Building Bazley's bound for ¹Σ⁺ and ³Σ⁺ in He₅H⁹⁺ (line, R = 1.25 bohr)

Two electrons move in the continuum around fixed nuclei: He(1), He(2), He(3), H, He(4) and He(5) lie on a line in that order, with spacing R, where R = 1.25. In atomic units Ĥ = h₁ + h₂ + 1/r₁₂, with h = −∇²/2 − 2/r_He(1) − 2/r_He(2) − 2/r_He(3) − 1/r_H − 2/r_He(4) − 2/r_He(5). Energies omit the nuclear repulsion, 2·2/1.25 + 3·4/1.25 + 2·2/2.5 + 2·4/2.5 + 2/3.75 + 2·4/3.75 + 2·4/5 + 4/6.25 ≈ 22.507. The point group is C∞v, of whose rotations about the z axis only multiples of 45° are used to sort the states. In each of the sectors ¹Σ⁺ (totally symmetric) and ³Σ⁺, the levels are E₀ ≤ E₁ ≤ …, with each multiplet counted once. Which configurations carry the lower bound on E₀?

Bounds are rounded outwards (lower ones down, upper ones up). Gaps and percentages come from the printed numbers.

The states of h below −3.27 are counted by the eigenvalues above 1 of its Birman–Schwinger kernel. Expanding that in 2310 Sturmians, with a bound on the rest, shows that eigenvalue number 14 is at most 0.987, so there are only 13: 7×σ + 3×π. Gaussian orbitals |i⟩ approximate those, and 3×σ + 3×π more, marked °, allow for correlation. Bounds on their residuals prove h ≥ Σ eᵢ|i⟩⟨i| − 3.27(1 − P), where P projects on all 22. These are the main ones used below, with their radius about the centre of charge, their mean inverse distance from each kind of centre (which shows where they sit) and their e:

orbital | √⟨r²⟩ | ⟨1/r_He(1)⟩ | ⟨1/r_He(2)⟩ | ⟨1/r_He(3)⟩ | ⟨1/r_H⟩ | ⟨1/r_He(4)⟩ | ⟨1/r_He(5)⟩ | e
1σ | 1.55 | 0.63 | 1.50 | 1.47 | 0.59 | 0.34 | 0.23 | −6.848
2σ | 2.14 | 0.28 | 0.41 | 0.47 | 0.83 | 1.72 | 0.87 | −6.250
3σ | 2.02 | 0.84 | 1.09 | 1.20 | 0.62 | 0.54 | 0.37 | −5.973
4σ | 2.56 | 0.73 | 0.52 | 0.53 | 0.81 | 0.65 | 0.98 | −5.093
5σ | 2.8 | 1.12 | 0.82 | 0.59 | 0.46 | 0.58 | 0.81 | −4.790
1π | 1.8 | 0.43 | 0.68 | 0.78 | 0.57 | 0.38 | 0.26 | −4.172
2π | 2.3 | 0.34 | 0.46 | 0.47 | 0.60 | 0.65 | 0.45 | −3.767
7σ | 2.2 | 0.39 | 0.62 | 0.65 | 0.53 | 0.34 | 0.25 | −3.490
8σ° | 2.4 | 0.48 | 0.51 | 1.18 | 0.68 | 0.54 | 0.50 | −2.866

Without repulsion a configuration has its bare energy, the sum of its e. A state with an electron outside P is only known to lie above −6.848 − 3.27 = −10.118, a ceiling on every bound from these orbitals. Bazley's projection restores part of the repulsion: by Cauchy–Schwarz, 1/r₁₂ is at least the operator that is (Q r₁₂ Q)⁻¹ on a set Q of configurations and 0 elsewhere, so that replacement lowers every level. A bound is set either by an eigenvalue of the matrix inside Q or by something left outside. Q starts from the lowest configuration. Each later step adds the lowest one outside if that holds the bound down, and otherwise the one that gains most at that step. The first few give a certificate: with their bare energies D on a diagonal and a rounded matrix M ≥ Q r₁₂ Q, completing squares in D + M⁻¹ − x leaves as many negative ones as there are eigenvalues below x. That is done with the exact M⁻¹ and shown rounded, without terms under 0.0005, and rounding M and x can leave it a little below the table's row for the same configurations. The conclusions use each table's last row, and not these short certificates.

¹Σ⁺ has 10·11/2 (σ⊗σ) + 6·7/2 (π⊗π) = 76 configurations. From above, 256 correlated Gaussians give −12.8011, which leaves 0.8949 to recover from bare (1σ)².

added to Q | its bare energy | bound set by | E₀ ≥ | recovered
(1σ)² | −6.848 − 6.848 = −13.696 | 1σ 2σ | −13.098 | 66.8%
1σ 2σ | −6.848 − 6.250 = −13.098 | Q's matrix | −12.896 | 89.4%
(3σ)² | −5.973 − 5.973 = −11.946 | Q's matrix | −12.885 | 90.6%
2σ 3σ | −6.250 − 5.973 = −12.223 | Q's matrix | −12.872 | 92.1%
1σ 7σ | −6.848 − 3.490 = −10.338 | Q's matrix | −12.866 | 92.7%
1σ 5σ | −6.848 − 4.790 = −11.638 | Q's matrix | −12.863 | 93.1%
1σ 8σ° | −6.848 − 2.866 = −9.714 | Q's matrix | −12.859 | 93.5%
all 76 |  | Q's matrix | −12.831 | 96.7%

For the first three, with x = −12.886:

rows of M | rows of M⁻¹, to four decimals | diagonal of D + M⁻¹ − x
1.229  −0.203  −0.287 | 0.8537  0.0686  0.1231 | 0.0437
−0.203  3.002  −0.264 | 0.0686  0.3423  0.0515 | 0.1303
−0.287  −0.264  2.138 | 0.1231  0.0515  0.4906 | 1.4306

The quadratic form is about 1.431(v₃ + 0.086v₁ + 0.036v₂)² + 0.128(v₂ + 0.499v₁)² + 0.0011v₁². Outside Q nothing is below 1σ 3σ at −12.821, so E₀ ≥ −12.886, against the table's −12.885.

³Σ⁺ has 10·9/2 (σ⊗σ) + 6·5/2 (π⊗π) = 60 configurations. From above, 256 correlated Gaussians give −12.7563, which leaves 0.3417 to recover from bare 1σ 2σ.

added to Q | its bare energy | bound set by | E₀ ≥ | recovered
1σ 2σ | −6.848 − 6.250 = −13.098 | 1σ 3σ | −12.821 | 81.1%
1σ 3σ | −6.848 − 5.973 = −12.821 | Q's matrix | −12.787 | 91.0%
2σ 3σ | −6.250 − 5.973 = −12.223 | Q's matrix | −12.777 | 93.9%
1σ 4σ | −6.848 − 5.093 = −11.941 | Q's matrix | −12.772 | 95.4%
3σ 4σ | −5.973 − 5.093 = −11.066 | Q's matrix | −12.771 | 95.7%
1σ 5σ | −6.848 − 4.790 = −11.638 | Q's matrix | −12.771 | 95.7%
1π 2π | −4.172 − 3.767 = −7.939 | Q's matrix | −12.771 | 95.7%
all 60 |  | Q's matrix | −12.769 | 96.3%

For the first three, with x = −12.779:

rows of M | rows of M⁻¹, to four decimals | diagonal of D + M⁻¹ − x
3.21  −0.50  −0.72 | 0.3388  0.0790  0.0669 | 0.0198
−0.50  2.06  0.10 | 0.0790  0.5045  0.0018 | 0.4625
−0.72  0.10  3.53 | 0.0669  0.0018  0.2969 | 0.8529

The quadratic form is about 0.853(v₃ + 0.078v₁ + 0.002v₂)² + 0.463(v₂ + 0.170v₁)² + 0.0011v₁². Outside Q nothing is below 1σ 4σ at −11.941, so E₀ ≥ −12.779, against the table's −12.777.

Taking out of the full Q every configuration with an orbital of one symmetry lowers the bounds by:

orbitals | ¹Σ⁺ | ³Σ⁺
σ | 0.865 (to bare (1σ)²) | 0.329 (to bare 1σ 2σ)
π | 0.008 | 0.001

The full bounds took 67 s. In the vector that attains each (uncertified), the slack comes from the projected repulsion and from replacing h by e. Those two parts reach from the unrounded bound up to that vector's own true energy, and so need not add up to the gap to the Gaussians' upper bound. That gap is also given relative to the ionization energy (the ion's ground energy, from a separate trial function, less this level's upper bound: −6.843 + 12.801 = 5.958 for ¹Σ⁺, −6.843 + 12.756 = 5.913 for ³Σ⁺).

sector | leading weights | true − projected repulsion | ⟨h₁ + h₂⟩ − bare | gap
¹Σ⁺ | (1σ)² 0.553, 1σ 2σ 0.385, 1σ 3σ 0.037 | 0.5922 − 0.5643 = 0.0279 | 0.0108 | 0.0299 (0.50%)
³Σ⁺ | 1σ 2σ 0.961, 1σ 3σ 0.028, 2σ 3σ 0.0074 | 0.3130 − 0.3117 = 0.0013 | 0.0117 | 0.0127 (0.21%)